Raising a lower bound a few operators at a time: 8 electrons in 7 orbitals of the formamidinium ion with its C–N3 bond stretched to 3.40 Å

The formamidinium ion (CH₅N₂⁺, SMILES NC=[NH2+], with its heavy atoms numbered from the left), with its C–N3 bond stretched from 1.30 to 3.40 Å. Bond lengths in Å: N1–C 1.30; N3–H8 1.01. We keep 8 electrons in 7 localized RHF/cc-pVDZ orbitals, and freeze the other 16. Filled in the mean field: 1 = σ(N3–H8), 2 = π(N1–C), 3 = σ(C–N3), 4 = p(N3). Empty: 5 = σ*(C–N3), 6 = π*(N1–C), 7 = σ*(N3–H8).

Let a_p and b_p remove an up and a down electron from orbital p, and E_pq = a_p†a_q + b_p†b_q. Then H = Σ h_pq E_pq + ½ Σ (pq|rs) (E_pq E_rs − δ_qr E_ps) is defined by these rounded integrals, with h_pq = h_qp and (pq|rs) = (qp|rs) = (rs|pq). Any others are set to zero. That can drop small repulsion integrals, apart from their mean field, which we add to h. With that and the rounding, this H is only a model of the active space. Energies are in millihartree.
h11 = −3761, h22 = −2356, h33 = −2708, h44 = −3235, h55 = −3149, h66 = −2174, h77 = −2510, h13 = 14, h15 = −4, h17 = −393, h24 = −1, h26 = 90, h35 = 322, h37 = −20, h46 = −10, h57 = 73
(11|11) = 783, (11|22) = 125, (11|33) = 249, (11|44) = 596, (11|55) = 507, (11|66) = 139, (11|77) = 661, (22|22) = 557, (22|33) = 299, (22|44) = 128, (22|55) = 196, (22|66) = 464, (22|77) = 121, (33|33) = 482, (33|44) = 259, (33|55) = 353, (33|66) = 417, (33|77) = 226, (44|44) = 680, (44|55) = 531, (44|66) = 145, (44|77) = 498, (55|55) = 552, (55|66) = 243, (55|77) = 428, (66|66) = 547, (66|77) = 134, (77|77) = 653
(13|13) = 15, (14|14) = 69, (15|15) = 53, (17|17) = 153, (23|23) = 11, (25|25) = 2, (26|26) = 120, (34|34) = 7, (35|35) = 138, (36|36) = 47, (37|37) = 13, (45|45) = 29, (47|47) = 25, (56|56) = 10, (57|57) = 25
(11|13) = −27, (11|15) = 22, (11|17) = 83, (11|26) = −10, (11|35) = −152, (11|37) = 40, (11|46) = 4, (11|57) = 24, (22|13) = 8, (22|15) = −4, (22|17) = 6, (22|26) = 89, (22|35) = 82, (22|37) = −19, (22|46) = −2, (22|57) = −15, (33|13) = 14, (33|15) = −10, (33|17) = 31, (33|26) = −78, (33|35) = 101, (33|37) = −29, (33|57) = −17, (44|15) = 3, (44|17) = 135, (44|26) = −12, (44|35) = −159, (44|37) = 15, (44|46) = 5, (44|57) = 30, (55|13) = 10, (55|15) = −11, (55|17) = 119, (55|26) = −32, (55|35) = −105, (55|46) = 3, (55|57) = 16, (66|13) = 11, (66|15) = −4, (66|17) = 8, (66|26) = −43, (66|35) = 130, (66|37) = −30, (66|46) = −2, (66|57) = −20, (77|13) = −31, (77|15) = 19, (77|17) = −5, (77|26) = −9, (77|35) = −120, (77|37) = 45, (77|46) = 3, (77|57) = 23
(13|15) = −25, (13|17) = 18, (13|26) = −2, (13|35) = 2, (13|57) = −12, (14|34) = 6, (14|45) = −6, (14|47) = 34, (15|17) = −9, (15|35) = 5, (15|37) = −7, (15|57) = 28, (17|26) = −2, (17|35) = −45, (17|37) = −14, (17|57) = 6, (23|25) = 4, (23|36) = −21, (23|56) = −9, (23|67) = 2, (25|36) = −8, (25|56) = −4, (26|35) = −32, (26|37) = 7, (26|57) = 4, (27|36) = 2, (34|45) = −14, (34|47) = 3, (35|37) = −22, (35|46) = −2, (35|57) = −18, (36|56) = 20, (36|67) = −4, (37|57) = −5, (56|67) = −2

E₀ is the lowest energy of this finite-basis H for 8 electrons with total spin 0. ⟨H⟩ is linear in the moments γ_pq = ⟨E_pq⟩ and Γ(pq|rs) = ⟨E_pq E_rs⟩ − δ_qr γ_ps, the spin-free one- and two-electron reduced density matrices (RDMs). As H is real, we can take the state to be real, with γ_pq = γ_qp and Γ(pq|rs) = Γ(rs|pq) = Γ(qp|sr). Minimizing ⟨H⟩ over all values of the moments that meet a chosen set of necessary conditions is a semidefinite program, and gives a lower bound (the variational 2-RDM method, or bootstrap).

Our operators are the excitations E_pq, the triplet excitations M_pq = √6 b_p†a_q, the singlet pairs S_pq = b_q a_p + b_p a_q, the triplet pairs T_pq = √6 a_q a_p, the hole pairs S† and T†, and c_p = √2 a_p and c†. The square roots only clear fractions. Averaging a state over all directions of its spin leaves γ and Γ unchanged, so we always do so, for trial states too. Then γ and Γ determine the averages of our operators' products. Normal ordering gives
⟨E_pq†E_rs⟩ = δ_pr γ_qs + Γ(qp|rs)
⟨M_pq†M_rs⟩ = 3δ_pr γ_qs − Γ(qp|rs) − 2Γ(qs|rp)
⟨S_pq†S_rs⟩ = Γ(pr|qs) + Γ(ps|qr)
⟨T_pq†T_rs⟩ = Γ(pr|qs) − Γ(ps|qr)

The N-representability conditions that we impose are:
- Sum rules, two for the number of electrons and one for the total spin: Σ γ_pp = 8, Σ_r Γ(pq|rr) = 7γ_pq and Σ_r Γ(pr|rq) = −2γ_pq.
- Box bounds: 0 ≤ γ_pp ≤ 2, 0 ≤ Γ(pp|qq) ≤ 4, and any other γ is within ±1 and Γ within ±2.
- ⟨A†A⟩ ≥ 0 for each single operator A above.
- The square O†O has ⟨O†O⟩ ≥ 0 for every real combination O of the operators in a chosen basis, so that their moment matrix ⟨A†B⟩ is positive semidefinite. It has a block for each type of operator, and the constant 1 counts as type E. Complete blocks give the P (S, T), Q (S†, T†) and G (E, M) conditions.

This H is small enough to diagonalize, so we do that first. To make a trial state, we take the main kets of the exact lowest state, and optimize and round their amplitudes. This trial state, which we don't normalize, gives an upper bound. In its kets, pq creates the singlet pair a_p†b_q† + a_q†b_p†, and pp creates a_p†b_p†.
ψ = 100|11 22 33 45⟩ + 60|11 22 34 55⟩ − 22|11 22 33 47⟩ − 15|11 22 34 57⟩ − 14|11 33 45 66⟩ − 13|11 26 34 55⟩ − 12|11 34 55 66⟩ − 8|11 24 36 55⟩ − 8|17 22 34 55⟩ + 7|11 25 33 46⟩ − 7|22 33 45 77⟩ − 5|22 34 55 77⟩ − 4|11 22 45 66⟩ + 3|11 33 47 66⟩ + 3|11 34 57 66⟩ + 3|14 22 33 77⟩ − 3|14 22 37 55⟩ + 2|11 22 34 66⟩ − 2|11 23 46 57⟩ − 2|11 27 33 46⟩ + 2|15 22 33 47⟩ + |11 26 34 57⟩
Its energy is U ≈ −15316.577. The orbitals hold 1.98, 1.93, 1.70, 1.00, 1.23, 0.08 and 0.08 electrons. By the gap we mean U minus the lower bound, and by a gain or loss a rise or fall of the lower bound. We also solve with complete blocks beforehand, and use that bound and E₀ to judge our progress and decide when to stop.

We start from 49 operators, and add 16 by a quick search that, after each solve, takes the candidate with the highest estimated gain per operator. That gives this basis:
Complete blocks: S†, T†
Block E: 1, E17, E22, E33, E35, E37, E44, E53, E55, E57, E66, E77
Block S: S17, S55, S57, S77
The bound is then −15554.4.

At each step we look for single operators or small groups that would rule out the current minimizer, and shortlist them, mainly by cheap estimates that use ψ. We try each candidate by solving again, and keep the one that raises the bound most per operator. Those that we show or work through are picked afterwards: the winner, and a sample that favours large gains and violations. Choices are made before rounding, and ties or very near ties are broken arbitrarily. Gains, losses and computed bounds follow from the rounded gaps, so a very small gain or loss shows as zero. Moments, matrix entries, weights and other diagnostics are each rounded from unrounded values, so they can disagree in the last digits, or show as zero when small. Numbers are computed in floating point unless they are called proved. Proved bounds are rounded outwards, and the windows between them come from the printed numbers. By the minimizer we mean the optimal moments, taken near their analytic centre if they aren't unique.

The dual solution is a certificate: it writes ⟨H⟩ as the bound plus nonnegative terms, such as weighted squares. A term's slack is its value in ψ, so the slacks add up to the gap and show where the bound, or ψ, falls short. In a tight certificate, an operator's square can therefore have a large weight only if the operator nearly annihilates ψ. A certificate's split into squares isn't unique, so squares that we quote in different places can come from different splits. If a square averages to −v at the minimizer, forcing it up to zero should raise the bound by about kv²/2, where k is its stiffness. A new operator often gains more than that, since it allows other squares too. One extra solve gives the stiffness of every square: 1/k = gᵀ(∇²Φ)⁻¹g, where g is the gradient of that average with respect to the independent moments, and Φ = −μ Σ log det is the interior-point solver's barrier, summed over the blocks and scalar inequalities, at the central path's point with μ = gap/200.

Step 1. The gap is 237.8. We try 29 candidates, and show 14.
Slack in each block or other part of the certificate, leaving out any that rounds to zero: single operators 17, E 49, S 2, S† 105, T† 65.
(a) The minimizer has Γ(56|56) = −1.12 (0.02 in ψ; coefficient 10 in ⟨H⟩, counting every term with this moment) and Γ(56|76) = −0.88 (0.00 in ψ; coefficient −4 in ⟨H⟩). For A = M56, B = M67 and C = M65,
⟨A†A⟩ = 3γ66 − 2Γ(55|66) − Γ(56|65) = 0.66
⟨A†B⟩ = −3Γ(56|76) = 2.63, ⟨B†B⟩ = 3γ77 − 2Γ(66|77) − Γ(67|76) = 0.33
⟨A†C⟩ = −3Γ(56|56) = 3.37, ⟨B†C⟩ = 3γ57 − Γ(56|67) − 2Γ(57|66) = −0.59, ⟨C†C⟩ = 3γ55 − 2Γ(55|66) − Γ(56|65) = 1.77
So O = A − 0.8B − 0.7C has ⟨O†O⟩ = −7.8, against 1.1 in ψ.
Adding M56, M65 and M67 would give the enlarged matrix the lowest eigenvalue −3.7, whose eigenvector's square has stiffness 1.1, which suggests a gain of 7.5. They gain 3.6.
(b) The minimizer has Γ(26|77) = −0.70 (−0.01 in ψ; coefficient −18 in ⟨H⟩), γ66 = 0.29, γ77 = 0.16, Γ(26|62) = −0.07 and Γ(77|77) = 0.03. For O = E26 + E77,
⟨O†O⟩ = [γ66 + Γ(26|62)] + [γ77 + Γ(77|77)] + 2Γ(26|77) = 0.22 + 0.19 − 1.40 = −0.99, against 0.15 in ψ.
Adding E26 would give eigenvalue −0.92 and stiffness 130, so we expect 55. It gains 53.4.
(c) The minimizer has Γ(55|57) = 0.19 (−0.13 in ψ; coefficient 32 in ⟨H⟩), γ57 = −0.56 (−0.28 in ψ; coefficient 146 in ⟨H⟩), γ55 = 0.66 (1.23 in ψ), Γ(55|55) = 0.31, Γ(55|77) = 0.16 and Γ(57|75) = 0.16. For O = M57 + 0.8 M55,
⟨O†O⟩ = [3γ77 − 2Γ(55|77) − Γ(57|75)] + 0.64[3γ55 − 3Γ(55|55)] + 1.6[3γ57 − 3Γ(55|57)] = 0.00 + 0.67 − 3.60 = −2.93, against 0.75 in ψ.
Adding M55 and M57 would give eigenvalue −1.8 and stiffness 27, so we expect 44. They gain 29.7.
Gains from other candidates: E26 and E62 → 65.9; E26, E62 and E75 → 112.3; E42 → 2.3; E46 → 5.9; E64 → 3.1; E71 → 16.7; S11 → 7.7; S15 → 30.4; S37 → 2.1; S66 → 5.0; T15 and T17 → 43.5.
We keep E26, which moves an electron from π*(N1–C) to π(N1–C). Since E26 puts an electron into the nearly full π(N1–C), it nearly annihilates ψ, and its square averages to only 0.074 there. The new certificate has E26 in the square of E26 − 0.97 E66 − 0.79 E33 + 2.73 + …, with weight 47, and its cross terms with E26 supply −75 of the coefficient −156 of Γ(26|33) in ⟨H⟩.

Step 2. The gap is 184.4. We try 30 candidates.
The off-diagonal moments that lower the minimizer's energy most, relative to ψ, are Γ(35|55) = 0.08 (−0.41 in ψ; coefficient −210 in ⟨H⟩), Γ(11|35) = −0.59 (−0.86 in ψ; coefficient −304 in ⟨H⟩), Γ(11|37) = −0.60 (0.20 in ψ; coefficient 80 in ⟨H⟩) and Γ(35|66) = −0.25 (−0.03 in ψ; coefficient 260 in ⟨H⟩).
As a check, we then solve for each operator not yet in block E, with these gains: E11 → 0.0; E12 → 0.0; E13 → 5.1; E14 → 0.0; E15 → 8.8; E16 → 0.0; E21 → 0.0; E23 → 0.0; E24 → 0.4; E25 → 0.0; E27 → 0.0; E31 → 5.8; E32 → 0.0; E34 → 0.0; E36 → 0.0; E41 → 0.0; E42 → 2.6; E43 → 0.0; E45 → 0.0; E46 → 7.2; E47 → 0.0; E51 → 10.0; E52 → 0.0; E54 → 0.0; E56 → 0.0; E61 → 0.0; E62 → 12.5; E63 → 0.0; E64 → 3.5; E65 → 0.0; E67 → 0.0; E71 → 18.0; E72 → 0.0; E73 → 10.7; E74 → 0.0; E75 → 46.9; E76 → 0.0.
The best of these is also the best of our candidates. We keep E75, which moves an electron from σ*(C–N3) to σ*(N3–H8). The new certificate has E75 in the square of E66 + 0.77 E22 − 0.33 E77 − 0.3 E75 − 3.7 + …, with weight 232, and its cross terms with E75 supply all of the coefficient 46 of Γ(57|77) in ⟨H⟩.

Step 3. The gap is 137.5. We try 29 candidates, and show 7.
Off the diagonal, the energy is lowered most by Γ(11|35) = −0.63 (−0.86 in ψ; coefficient −304 in ⟨H⟩), Γ(35|55) = −0.14 (−0.41 in ψ; coefficient −210 in ⟨H⟩) and Γ(35|44) = −0.29 (−0.43 in ψ; coefficient −318 in ⟨H⟩).
The minimizer has Γ(46|66) = 0.86 (0.00 in ψ; coefficient −4 in ⟨H⟩) and Γ(46|77) = −0.64 (0.00 in ψ; coefficient 6 in ⟨H⟩). For A = E66, B = E77 and C = E64,
⟨A†A⟩ = γ66 + Γ(66|66) = 0.34
⟨A†B⟩ = Γ(66|77) = 0.10, ⟨B†B⟩ = γ77 + Γ(77|77) = 0.22
⟨A†C⟩ = γ46 + Γ(46|66) = 0.85, ⟨B†C⟩ = Γ(46|77) = −0.64, ⟨C†C⟩ = γ44 + Γ(46|64) = 1.34
So O = A − 0.9B − 0.8C has ⟨O†O⟩ = −1.1, against 0.83 in ψ.
Adding E64 would give eigenvalue −0.69 and stiffness 14, so we expect 3.3. It gains 4.7.
Other candidates:
add | lowest eigenvector of the enlarged matrix | eigenvalue −v | eigenvector's square in ψ | k | kv²/2 | gain
E71 | 0.7 E26 − 0.5 E17 − 0.3 E71 − 0.2 E57 + … | −0.17 | 0.15 | 180 | 2.6 | 13.8
M75, M77 | 0.9 M77 + 0.4 M75 | −0.49 | 0.084 | 110 | 13 | 18.0
S15 | 0.8 S17 + 0.4 S57 + 0.3 S15 − 0.1 S77 + … | −0.12 | 0.036 | 840 | 6.0 | 10.0
S44 | 0.8 S77 + 0.6 S44 + 0.2 S57 − 0.1 S17 + … | −0.33 | 0.012 | 14 | 0.8 | 1.3
S66 | 0.7 S66 − 0.6 S77 + 0.3 S55 + 0.1 S57 + … | −1.7 | 0.14 | 0.66 | 1.0 | 1.2
T15, T17 | 0.9 T17 + 0.3 T15 | −0.29 | 0.060 | 490 | 21 | 23.9
We keep E71, which moves an electron from σ(N3–H8) to σ*(N3–H8).

Step 4. The gap is 123.7. We try 28 candidates, and show 12.
Terms with most slack, taking at most one from each block: the square of E66 + 0.77 E22 + 0.67 E33 − 2.68 + … with weight 327 has 23; the square of S22† + 0.69 S33† + 0.65 S35† + 0.45 S66† + … with weight 44 has 15.
(a) The minimizer has Γ(46|66) = 0.85 (0.00 in ψ; coefficient −4 in ⟨H⟩), Γ(37|64) = 0.70 (0.00 in ψ; coefficient 0 in ⟨H⟩), γ66 = 0.19, γ77 = 0.09, Γ(37|66) = 0.01, Γ(37|73) = −0.07, Γ(46|64) = 0.16 and Γ(66|66) = 0.16. For O = E46 − 0.8 E37 − 0.7 E66,
⟨O†O⟩ = [γ66 + Γ(46|64)] + 0.64[γ77 + Γ(37|73)] + 0.49[γ66 + Γ(66|66)] − 1.6Γ(37|64) − 1.4Γ(46|66) + 1.12Γ(37|66) = 0.35 + 0.01 + 0.17 − 1.12 − 1.19 + 0.01 = −1.77, against 0.15 in ψ.
Adding E46 would give eigenvalue −1.3 and stiffness 8.4, so we expect 7.1. It gains 9.9.
(b) The minimizer has Γ(26|62) = −0.080 (0.00 in ψ; coefficient 120 in ⟨H⟩), Γ(26|26) = −0.43 (−0.29 in ψ; coefficient 120 in ⟨H⟩), Γ(26|35) = 0.25 (0.12 in ψ; coefficient −64 in ⟨H⟩), γ22 = 1.89, γ33 = 1.59, γ66 = 0.190, Γ(26|53) = 0.02 and Γ(35|53) = −0.61. For O = E26 − 0.2 E53 + 0.2 E62,
⟨O†O⟩ = [γ66 + Γ(26|62)] + 0.04[γ33 + Γ(35|53)] + 0.04[γ22 + Γ(26|62)] − 0.4Γ(26|35) + 0.4Γ(26|26) − 0.08Γ(26|53) = 0.110 + 0.039 + 0.072 − 0.100 − 0.172 − 0.002 = −0.053, against 0.016 in ψ.
Adding E62 would give eigenvalue −0.14 and stiffness 410, so we expect 4.0. It gains 9.9.
(c) The minimizer has Γ(11|57) = −0.75 (−0.55 in ψ; coefficient 48 in ⟨H⟩), Γ(15|71) = 0.37 (0.27 in ψ; coefficient −18 in ⟨H⟩), Γ(17|71) = −0.02 (−0.06 in ψ; coefficient 153 in ⟨H⟩), Γ(11|55) = 2.16, Γ(11|77) = 0.11 and Γ(15|51) = −1.08. For O = T17 + 0.3 T15,
⟨O†O⟩ = [Γ(11|77) − Γ(17|71)] + 0.09[Γ(11|55) − Γ(15|51)] + 0.6[Γ(11|57) − Γ(15|71)] = 0.13 + 0.29 − 0.67 = −0.25, against 0.032 in ψ.
Adding T15 and T17 would give eigenvalue −0.23 and stiffness 630, so we expect 17. They gain 18.9.
Gains from other candidates: E64 → 5.2; M46 and M66 → 5.9; M46, M66 and M77 → 6.2; M67 and M76 → 0.6; S15 → 5.3; S37 → 3.6; S44 → 1.6; S46 → 1.4; S66 → 1.9.
We keep E46, which moves an electron from π*(N1–C) to p(N3). Since E46 takes an electron from the nearly empty π*(N1–C), it nearly annihilates ψ, and its square averages to only 0.070 there. The new certificate has E46 in the square of E66 + 0.77 E22 − 0.43 E46 + 0.39 E35 − 2.16 + …, with weight 12, and its cross terms with E46 supply all of the coefficient −4 of Γ(35|64) in ⟨H⟩.

Step 5. The gap is 113.8. We try 26 candidates, and show 10.
(a) The minimizer has Γ(36|65) = −0.31 (0.01 in ψ; coefficient 40 in ⟨H⟩), Γ(35|66) = −0.18 (−0.03 in ψ; coefficient 260 in ⟨H⟩), Γ(33|66) = 0.18, Γ(36|63) = −0.18, Γ(55|66) = 0.19 and Γ(56|65) = −0.19. For O = S36 + S56,
⟨O†O⟩ = [Γ(33|66) + Γ(36|63)] + [Γ(55|66) + Γ(56|65)] + 2[Γ(35|66) + Γ(36|65)] = 0.00 + 0.00 − 0.98 = −0.98, against 0.06 in ψ.
Adding S36 and S56 would give eigenvalue −0.49 and stiffness 80, so we expect 10. They gain 9.8, though neither helps alone.
(b) The minimizer has Γ(11|57) = −0.74 (−0.55 in ψ; coefficient 48 in ⟨H⟩) and Γ(15|77) = −0.13 (−0.02 in ψ; coefficient 38 in ⟨H⟩). For A = S17, B = S57 and C = S15,
⟨A†A⟩ = Γ(11|77) + Γ(17|71) = 0.10
⟨A†B⟩ = Γ(15|77) + Γ(17|75) = −0.06, ⟨B†B⟩ = Γ(55|77) + Γ(57|75) = 0.17
⟨A†C⟩ = Γ(11|57) + Γ(15|71) = −0.37, ⟨B†C⟩ = Γ(15|57) + Γ(17|55) = −0.17, ⟨C†C⟩ = Γ(11|55) + Γ(15|51) = 0.99
So O = A + 0.5B + 0.4C has ⟨O†O⟩ = −0.12, against 0.066 in ψ.
Adding S15 would give eigenvalue −0.12 and stiffness 610, so we expect 4.4. It gains 6.0.
(c) The minimizer has Γ(26|62) = −0.072 (0.00 in ψ; coefficient 120 in ⟨H⟩), Γ(26|26) = −0.45 (−0.29 in ψ; coefficient 120 in ⟨H⟩), Γ(26|35) = 0.27 (0.12 in ψ; coefficient −64 in ⟨H⟩), γ22 = 1.89, γ33 = 1.60, γ66 = 0.190, Γ(26|53) = 0.02 and Γ(35|53) = −0.53. For O = E26 − 0.2 E53 + 0.2 E62,
⟨O†O⟩ = [γ66 + Γ(26|62)] + 0.04[γ33 + Γ(35|53)] + 0.04[γ22 + Γ(26|62)] − 0.4Γ(26|35) + 0.4Γ(26|26) − 0.08Γ(26|53) = 0.118 + 0.043 + 0.073 − 0.108 − 0.180 − 0.002 = −0.056, against 0.016 in ψ.
Adding E62 would give eigenvalue −0.16 and stiffness 210, so we expect 2.7. It gains 10.4.
Gains from other candidates: E15 → 4.6; E24 → 0.1; M47 and M76 → 0.2; S44 → 0.6; S46 → 0.2; S66 → 2.1; T15 and T17 → 20.2.
We keep E62, which moves an electron from π(N1–C) to π*(N1–C).

Step 6. The gap is 103.4. We try 27 candidates, and show 11.
Slack by part: single operators 13, E 39, S 1, S† 43, T† 7.
(a) The minimizer has γ57 = −0.38 (−0.28 in ψ; coefficient 146 in ⟨H⟩), Γ(77|77) = 0.08 (0.01 in ψ), γ55 = 1.09, γ77 = 0.09, Γ(55|77) = 0.08, Γ(57|75) = 0.08 and Γ(57|77) = 0.02. For O = M77 + 0.4 M75,
⟨O†O⟩ = [3γ77 − 3Γ(77|77)] + 0.16[3γ55 − 2Γ(55|77) − Γ(57|75)] + 0.8[3γ57 − 3Γ(57|77)] = 0.03 + 0.48 − 0.96 = −0.45, against 0.12 in ψ.
Adding M75 and M77 would give eigenvalue −0.39 and stiffness 130, so we expect 10. They gain 12.8.
(b) The minimizer has Γ(11|57) = −0.74 (−0.55 in ψ; coefficient 48 in ⟨H⟩), Γ(15|71) = 0.37 (0.27 in ψ; coefficient −18 in ⟨H⟩), Γ(17|71) = −0.02 (−0.06 in ψ; coefficient 153 in ⟨H⟩), Γ(11|55) = 2.08, Γ(11|77) = 0.11 and Γ(15|51) = −1.04. For O = T17 + 0.3 T15,
⟨O†O⟩ = [Γ(11|77) − Γ(17|71)] + 0.09[Γ(11|55) − Γ(15|51)] + 0.6[Γ(11|57) − Γ(15|71)] = 0.13 + 0.28 − 0.67 = −0.26, against 0.032 in ψ.
Adding T15 and T17 would give eigenvalue −0.23 and stiffness 640, so we expect 17. They gain 19.8.
Gains from other candidates: E13 → 4.7; E51 → 3.2; E73 → 5.5; S26 → 0.0; S36 and S56 → 9.8; S46 → 0.3; S66 → 2.0; c1, c5 and c7 → 7.5; c5 and c7 → 5.9.
We keep T15 and T17. To see why T17 and T15 go together, note that T17|11 22 33 47⟩ = T15|11 22 33 45⟩. These kets have amplitudes −22 and 100 in ψ, so they cancel in T17 + 0.22 T15. Its square averages to 0.011 in ψ, against 0.20 for T17 alone. The new certificate has T15 in the square of T17 + 0.25 T15, with weight 125.

Step 7. The gap is 83.6. We try 31 candidates, and show 11.
Terms with most slack: the square of E66 + 0.81 E22 + 0.61 E33 − 2.4 + … with weight 285 has 22; the square of S11† + 0.5 S15† − 0.47 S35† − 0.45 S13† + … with weight 54 has 11.
(a) The minimizer has Γ(36|65) = −0.37 (0.01 in ψ; coefficient 40 in ⟨H⟩), Γ(35|66) = −0.21 (−0.03 in ψ; coefficient 260 in ⟨H⟩), Γ(33|66) = 0.18, Γ(36|63) = −0.18, Γ(55|66) = 0.16 and Γ(56|65) = −0.16. For O = S36 + S56,
⟨O†O⟩ = [Γ(33|66) + Γ(36|63)] + [Γ(55|66) + Γ(56|65)] + 2[Γ(35|66) + Γ(36|65)] = 0.00 + 0.00 − 1.16 = −1.16, against 0.06 in ψ.
Adding S36 and S56 would give eigenvalue −0.58 and stiffness 73, so we expect 12. They gain 11.3, though neither helps alone.
(b) The minimizer has Γ(24|77) = −0.11 (0.00 in ψ; coefficient 0 in ⟨H⟩) and Γ(24|57) = −0.18 (0.00 in ψ; coefficient 0 in ⟨H⟩). For A = E24, B = E77 and C = E75,
⟨A†A⟩ = γ44 + Γ(24|42) = 0.07
⟨A†B⟩ = Γ(24|77) = −0.11, ⟨B†B⟩ = γ77 + Γ(77|77) = 0.11
⟨A†C⟩ = Γ(24|57) = −0.18, ⟨B†C⟩ = γ57 + Γ(57|77) = −0.32, ⟨C†C⟩ = γ55 + Γ(57|75) = 1.25
So O = A + B + 0.4C has ⟨O†O⟩ = −0.24, against 0.10 in ψ.
Adding E24 would give eigenvalue −0.18 and stiffness 20, so we expect 0.3. It gains 0.2.
(c) The minimizer has γ33 = 1.553 (1.70 in ψ), Γ(13|77) = 0.095 (0.00 in ψ; coefficient −62 in ⟨H⟩), Γ(13|66) = −0.13 (0.00 in ψ; coefficient 22 in ⟨H⟩), γ66 = 0.18, γ77 = 0.10, Γ(13|31) = −1.503, Γ(66|66) = 0.11, Γ(66|77) = 0.04 and Γ(77|77) = 0.01. For O = E13 − 0.6 E77 + 0.4 E66,
⟨O†O⟩ = [γ33 + Γ(13|31)] + 0.36[γ77 + Γ(77|77)] + 0.16[γ66 + Γ(66|66)] − 1.2Γ(13|77) + 0.8Γ(13|66) − 0.48Γ(66|77) = 0.050 + 0.040 + 0.046 − 0.114 − 0.104 − 0.019 = −0.101, against 0.070 in ψ.
Adding E13 would give eigenvalue −0.12 and stiffness 260, so we expect 1.9. It gains 4.0.
Gains from other candidates: E73 → 3.9; M36 and M56 → 4.8; M47 and M76 → 0.2; S15 → 0.5; S44 → 3.5; S46 → 0.4; S66 → 1.9; T57 → 2.1.
We keep S36 and S56. The new certificate has S56 in the square of S36 + 0.35 S56, with weight 43, and its cross terms with S56 supply 30 of the coefficient 40 of Γ(36|65) in ⟨H⟩.

Step 8. The gap is 72.3. We try 30 candidates, and show 9.
(a) The minimizer has Γ(47|47) = −0.56 (0.00 in ψ; coefficient 25 in ⟨H⟩), Γ(44|44) = 0.17 and Γ(77|77) = 0.01. For O = S77 + 0.9 S44,
⟨O†O⟩ = 2Γ(77|77) + 1.62Γ(44|44) + 3.6Γ(47|47) = 0.02 + 0.28 − 2.02 = −1.72, against 0.02 in ψ.
Adding S44 would give eigenvalue −1.0 and stiffness 12, so we expect 6.0. It gains 4.8.
(b) The minimizer has Γ(15|77) = −0.11 (−0.02 in ψ; coefficient 38 in ⟨H⟩), Γ(57|75) = 0.10 (0.02 in ψ; coefficient 25 in ⟨H⟩), Γ(11|77) = 0.15, Γ(17|71) = −0.06, Γ(17|75) = 0.05 and Γ(55|77) = 0.10. For O = T57 + 0.5 T17,
⟨O†O⟩ = [Γ(55|77) − Γ(57|75)] + 0.25[Γ(11|77) − Γ(17|71)] + [Γ(15|77) − Γ(17|75)] = 0.000 + 0.053 − 0.160 = −0.107, against 0.038 in ψ.
Adding T57 would give eigenvalue −0.14 and stiffness 200, so we expect 2.0. It gains 1.8.
Gains from other candidates: E45 and E47 → 5.8; M44 and M57 → 3.7; M67 and M76 → 0.3; S46 → 0.2; S66 → 0.7; S67 → 3.9; T46 → 0.0.
We keep S44, which takes a singlet pair from p(N3). The new certificate has S44 in the square of S77 + 0.23 S44 + 0.16 S57 + 0.1 S55 + …, with weight 16, and its cross terms with S44 supply 15 of the coefficient 25 of Γ(47|47) in ⟨H⟩.

Step 9. The gap is 67.5. We try 29 candidates, and show 9.
(a) The minimizer has Γ(67|67) = 1.14 (0.00 in ψ; coefficient 0 in ⟨H⟩), Γ(66|66) = 0 and Γ(77|77) = 0.02. For O = S66 − S77,
⟨O†O⟩ = 2Γ(66|66) + 2Γ(77|77) − 4Γ(67|67) = 0.00 + 0.04 − 4.56 = −4.52, against 0.12 in ψ.
Adding S66 would give eigenvalue −2.4 and stiffness 0.39, so we expect 1.1. It gains 0.8.
(b) The minimizer has Γ(27|67) = 0.105 (0.00 in ψ; coefficient 0 in ⟨H⟩), Γ(22|66) = 0.37 and Γ(26|62) = −0.17. For O = S77 − 0.7 S26,
⟨O†O⟩ = 2Γ(77|77) + 0.49[Γ(22|66) + Γ(26|62)] − 2.8Γ(27|67) = 0.040 + 0.098 − 0.294 = −0.156, against 0.036 in ψ.
Adding S26 would give eigenvalue −0.12 and stiffness 13, so we expect 0.1. It gains 0.2. The new minimizer satisfies this square mainly by moving Γ(27|67) from 0.11 to 0.01.
(c) The minimizer has Γ(37|37) = −0.36 (0.00 in ψ; coefficient 13 in ⟨H⟩), Γ(37|77) = −0.072 (0.00 in ψ; coefficient 90 in ⟨H⟩), γ33 = 1.52, γ37 = −0.04, γ77 = 0.095 and Γ(37|73) = 0.017. For O = E37 + 0.7 E77 + 0.3 E73,
⟨O†O⟩ = [γ77 + Γ(37|73)] + 0.49[γ77 + Γ(77|77)] + 0.09[γ33 + Γ(37|73)] + 1.4Γ(37|77) + 0.6Γ(37|37) + 0.42[γ37 + Γ(37|77)] = 0.112 + 0.056 + 0.138 − 0.101 − 0.216 − 0.047 = −0.058, against 0.25 in ψ.
Adding E73 would give eigenvalue −0.13 and stiffness 91, so we expect 0.8. It gains 3.9.
Gains from other candidates: E13 → 3.6; E64 → 0.6; M67 and M76 → 0.2; S67 → 3.3; T46 → 0.0; T57 → 2.9.
We keep E73, which moves an electron from σ(C–N3) to σ*(N3–H8).

Step 10. The gap is 63.6. We try 30 candidates, and show 10.
(a) The minimizer has Γ(67|67) = −0.58 (0.00 in ψ; coefficient 0 in ⟨H⟩), Γ(66|66) = 0 and Γ(77|77) = 0.02. For O = S66 + S77,
⟨O†O⟩ = 2Γ(66|66) + 2Γ(77|77) + 4Γ(67|67) = 0.00 + 0.04 − 2.32 = −2.28, against 0.12 in ψ.
Adding S66 would give eigenvalue −1.2 and stiffness 0.33, so we expect 0.2. It gains 0.3. The new minimizer satisfies this square mainly by moving Γ(67|67) from −0.58 to 0.00.
(b) The minimizer has γ55 = 1.07 (1.23 in ψ), Γ(15|77) = −0.13 (−0.02 in ψ; coefficient 38 in ⟨H⟩), Γ(15|66) = 0.09 (0.00 in ψ; coefficient −8 in ⟨H⟩), γ66 = 0.26, γ77 = 0.09, Γ(15|51) = −1.03 and Γ(66|77) = 0.07. For O = E15 + 0.7 E77 − 0.4 E66,
⟨O†O⟩ = [γ55 + Γ(15|51)] + 0.49[γ77 + Γ(77|77)] + 0.16[γ66 + Γ(66|66)] + 1.4Γ(15|77) − 0.8Γ(15|66) − 0.56Γ(66|77) = 0.040 + 0.054 + 0.042 − 0.182 − 0.072 − 0.039 = −0.157, against 0.047 in ψ.
Adding E15 would give eigenvalue −0.19 and stiffness 180, so we expect 3.2. It gains 4.6.
(c) The minimizer has Γ(57|75) = 0.08 (0.02 in ψ; coefficient 25 in ⟨H⟩), Γ(11|77) = 0.14, Γ(17|71) = −0.05, Γ(17|75) = 0.06 and Γ(55|77) = 0.08. For O = T57 + 0.6 T17,
⟨O†O⟩ = [Γ(55|77) − Γ(57|75)] + 0.36[Γ(11|77) − Γ(17|71)] + 1.2[Γ(15|77) − Γ(17|75)] = 0.000 + 0.068 − 0.228 = −0.160, against 0.050 in ψ.
Adding T57 would give eigenvalue −0.18 and stiffness 230, so we expect 3.7. It gains 4.2.
Gains from other candidates: M44 and M57 → 3.8; S11 → 1.0; S15 → 2.7; S27 → 0.0; S47 → 0.3; S67 → 4.2; T46 and T57 → 4.2.
We keep E15, which moves an electron from σ*(C–N3) to σ(N3–H8).

Step 11. The gap is 59.0. We try 31 candidates, and show 14.
Slack by part: box bounds 1, single operators 2, E 21, S 3, S† 26, T 1, T† 5.
(a) The minimizer has Γ(45|74) = −0.56 (−0.08 in ψ; coefficient 0 in ⟨H⟩), γ55 = 1.19, γ57 = −0.28, γ77 = 0.09, Γ(45|54) = −0.07 and Γ(47|74) = −0.09. For O = E47 + 0.5 E45,
⟨O†O⟩ = [γ77 + Γ(47|74)] + 0.25[γ55 + Γ(45|54)] + [γ57 + Γ(45|74)] = 0.00 + 0.28 − 0.84 = −0.56, against 0.14 in ψ.
Adding E45 and E47 would give eigenvalue −0.44 and stiffness 65, so we expect 6.3. They gain 4.9, though neither helps alone.
(b) The minimizer has Γ(47|65) = 1.34 (0.00 in ψ; coefficient 0 in ⟨H⟩) and Γ(36|74) = 1.06 (0.00 in ψ; coefficient 0 in ⟨H⟩). For A = M67, B = M34 and C = M54,
⟨A†A⟩ = 3γ77 − 2Γ(66|77) − Γ(67|76) = 0.22
⟨A†B⟩ = −Γ(34|76) − 2Γ(36|74) = −1.62, ⟨B†B⟩ = 3γ44 − 2Γ(33|44) − Γ(34|43) = 0.11
⟨A†C⟩ = −Γ(45|67) − 2Γ(47|65) = −2.21, ⟨B†C⟩ = −Γ(34|45) − 2Γ(35|44) = −0.01, ⟨C†C⟩ = 3γ44 − 2Γ(44|55) − Γ(45|54) = 1.03
So O = A + 0.7B + 0.7C has ⟨O†O⟩ = −4.6, against 0.34 in ψ.
Adding M34, M54 and M67 would give eigenvalue −2.3 and stiffness 0.26, so we expect 0.7. They gain 0.0.
(c) The minimizer has Γ(13|77) = 0.104 (0.00 in ψ; coefficient −62 in ⟨H⟩), γ33 = 1.552 (1.70 in ψ), Γ(13|66) = −0.10 (0.00 in ψ; coefficient 22 in ⟨H⟩), γ66 = 0.25, Γ(13|31) = −1.502, Γ(66|66) = 0, Γ(66|77) = 0.05 and Γ(77|77) = 0.02. For O = E13 − 0.7 E77 + 0.4 E66,
⟨O†O⟩ = [γ33 + Γ(13|31)] + 0.49[γ77 + Γ(77|77)] + 0.16[γ66 + Γ(66|66)] − 1.4Γ(13|77) + 0.8Γ(13|66) − 0.56Γ(66|77) = 0.050 + 0.054 + 0.040 − 0.146 − 0.080 − 0.028 = −0.110, against 0.082 in ψ.
Adding E13 would give eigenvalue −0.13 and stiffness 260, so we expect 2.2. It gains 4.9.
Gains from other candidates: E31 → 4.1; E64 → 0.8; M65 and M67 → 1.8; S15 → 0.4; S25 → 0.7; S33 → 0.1; S45 → 0.1; S66 → 0.2; S67 → 3.6; T37 → 3.7; T46 and T57 → 2.3.
We keep E13, which moves an electron from σ(C–N3) to σ(N3–H8).

In tables, O combines the new operators, and perhaps some already in the basis, so that its square has a negative average at the minimizer.

Steps 12 and 13, showing only what we keep:
step | gap | add | O | ⟨O†O⟩ | in ψ | gain
12 | 54.1 | S67 | S36 − S67 | −1.2 | 0.04 | 5.8
13 | 48.3 | T57 | T57 + 0.4 T17 | −0.037 | 0.030 | 2.0

Step 14. The gap is 46.3. We try 48 candidates, and show 7.
Off the diagonal, the energy is lowered most by Γ(35|35) = −0.16 (0.00 in ψ; coefficient 138 in ⟨H⟩), Γ(35|55) = −0.33 (−0.41 in ψ; coefficient −210 in ⟨H⟩), Γ(36|36) = −0.36 (−0.05 in ψ; coefficient 47 in ⟨H⟩) and Γ(26|62) = −0.12 (0.00 in ψ; coefficient 120 in ⟨H⟩).
Gains from some candidates: E64 → 0.8; M34 and M67 → 0.0; M54 and M67 → 0.0; M55 and M57 → 0.5; S46 → 0.0; S66 → 0.2; T46 → 0.0.
A larger group can help where its members can't. So when progress is slow, we may also add many of a block's operators at once, and repeatedly drop those that the certificate needs least. Of the groups along the way that are small enough for one step (never over 14) and keep over 15% of the gain that the pruning starts with, we take the one that gains most per operator. Blocks that are hardly violated or lack fewer than four operators are left out. A dash means that the operators added gain too little to be worth pruning, or that pruning left no such group.
block | lowest eigenvalue if complete | missing operators | gain from all | group left by pruning | its gain | per operator
E | −1.7 | 30 | 9.7 | E11, E16, E23, E25, E27, E36, E41, E45, E47, E56, E63, E65, E67, E76 | 6.8 | 0.49
M | −2.3 | 49 | 13.5 | M17, M44, M55, M57, M71, M75, M77 | 6.5 | 0.93
S | −0.79 | 20 | 14.2 | S22, S66 | 2.4 | 1.2
T | −2.4 | 18 | 2.5 | T13, T35, T37 | 2.1 | 0.70
We keep S22 and S66.

Step 15. The gap is 43.9. We try 48 candidates, and show 5.
Terms with most slack: the square of E66 + 0.87 E22 + 0.68 E33 − 2.77 + … with weight 313 has 10; the square of S33† + 0.9 S35† + 0.49 S22† + 0.29 S66† + … with weight 46 has 7.
Gains from some candidates: E64 → 0.9; S33 → 0.9; T34, T47 and T67 → 0.0; T37 → 0.4; T46 → 0.0.
We again try pruning whole blocks.
block | lowest eigenvalue if complete | missing operators | gain from all | group left by pruning | its gain | per operator
E | −1.8 | 30 | 8.1 | E11, E16, E76 | 1.7 | 0.57
M | −2.2 | 49 | 12.2 | M17, M44, M55, M57, M71, M75, M77 | 6.4 | 0.91
S | −0.73 | 18 | 11.8 | S11, S16, S25, S27, S33, S35, S37, S45, S47 | 9.2 | 1.0
T | −2.5 | 18 | 2.4 | T35, T37 | 1.4 | 0.70
We keep S11, S16, S25, S27, S33, S35, S37, S45 and S47.

With 26 operators added, the bound is −15351.3 and the gap is 34.7. We stop here to keep the program small.

To judge what completing one block would gain, we can add up kv²/2 over the negative eigenvectors that it would have at the last minimizer:
block | lowest eigenvalue | Σ kv²/2 | gain
E | −1.4 | 1.1 | 4.0
M | −2.5 | 1.3 | 8.0
S | −1.1 | 1.2 | 2.6
T | −2.4 | 0.9 | 1.5
Completing every block, which gives all of P, Q and G, would leave a gap of 24.30. Adding the T1 and T2 conditions as well, ⟨O†O + OO†⟩ ≥ 0 for every cubic O, would leave 4.07.

To see which of the first 14 choices still matter, we take each out of the final basis in turn:
operators | gain when added | loss if removed now
E26 | 53.4 | 26.2
E75 | 46.9 | 6.0
E71 | 13.8 | 11.4
E46 | 9.9 | 6.5
E62 | 10.4 | 9.5
T15, T17 | 19.8 | 6.5
S36, S56 | 11.3 | 17.7
S44 | 4.8 | 9.8
E73 | 3.9 | 3.7
E15 | 4.6 | 1.1
E13 | 4.9 | 2.5
S67 | 5.8 | 5.1
T57 | 2.0 | 2.1
S22, S66 | 2.4 | 6.6

A cheaper search takes the candidate with the highest score per operator at each step, without trying the others. Let −v be the lowest eigenvalue that the candidate's block would have at the minimizer, and s the average in ψ of that eigenvector's square. To offset the factors √6, we divide the violations in blocks M, T and T† by 3 before comparing them. From the same start, each score picks up to 13 operators, and stops sooner if it finds no candidate that fits. These are its picks, and the gap after each:
By the violation v: S66 → 232.8; S46 → 230.5; E26 → 174.8; E46 → 170.1; E75 → 126.5; S35 → 125.5; E36 and E47 → 125.5; E56 → 121.5; S44 → 120.3; S37 → 114.5; S47 and S56 → 114.5.
By the relative violation v/(v + s): E46 → 231.9; S46 → 231.7; E15 → 221.0; S66 → 217.0; S26 → 202.4; S37 → 199.5; E26 → 160.3; S35 → 154.4; S22 → 152.8; S44 → 151.2; E24 → 150.6; S33 → 141.9; E13 → 139.2.
By their product v²/(v + s): S66 → 232.8; S46 → 230.5; E26 → 174.8; E46 → 170.1; E65 and E67 → 143.7; S44 → 141.4; E36 and E47 → 139.2; E56 → 137.1; E45 → 111.6; E14 → 111.5; E62 → 96.9.
By the estimate kv²/2, capped at gap × v/(v + s): E26 → 184.4; T15 and T17 → 131.5; E46 → 120.8; S66 → 114.7; E15 → 109.0; T13 → 103.7; S36 and S56 → 92.6; S67 → 89.9; E62 → 78.7; S44 → 75.8; E13 → 69.6.
The search above left 54.1 after 13 operators.

The sum-of-squares certificate for the conditions that we chose, rounded to rational numbers and verified in exact arithmetic, proves E₀ ≥ −15351.4. These are some of its main squares:
weight | operator | slack
357 | E66 + 0.88 E22 + 0.73 E33 − 3.14 + … | 10.7
329 | E17 + 0.24 E55 + 0.21 E44 − 0.47 + … | 2.7
122 | T17 + 0.33 T57 + 0.21 T15 | 1.0
94 | E26 + 0.19 E62 + 0.18 E22 − 0.15 E33 + … | 0.7
55 | S22† + 0.21 S66† + 0.14 S33† + 0.11 S35† + … | 0.8
37 | S66 + 0.18 S22 + 0.17 S33 + 0.16 S35 + … | 1.2
The sum E22 + E66 counts the electrons in π(N1–C) and π*(N1–C) together, and that number fluctuates much less than its parts: its variance is 0.0052 in ψ, against 0.12 for E66 alone.

With the trial state, we have proved −15351.4 ≤ E₀ ≤ −15316.5, a window of 34.9. Our earlier diagonalization gave E₀ ≈ −15319.5, so the lower bound is off by 31.9 and the upper by 3.0.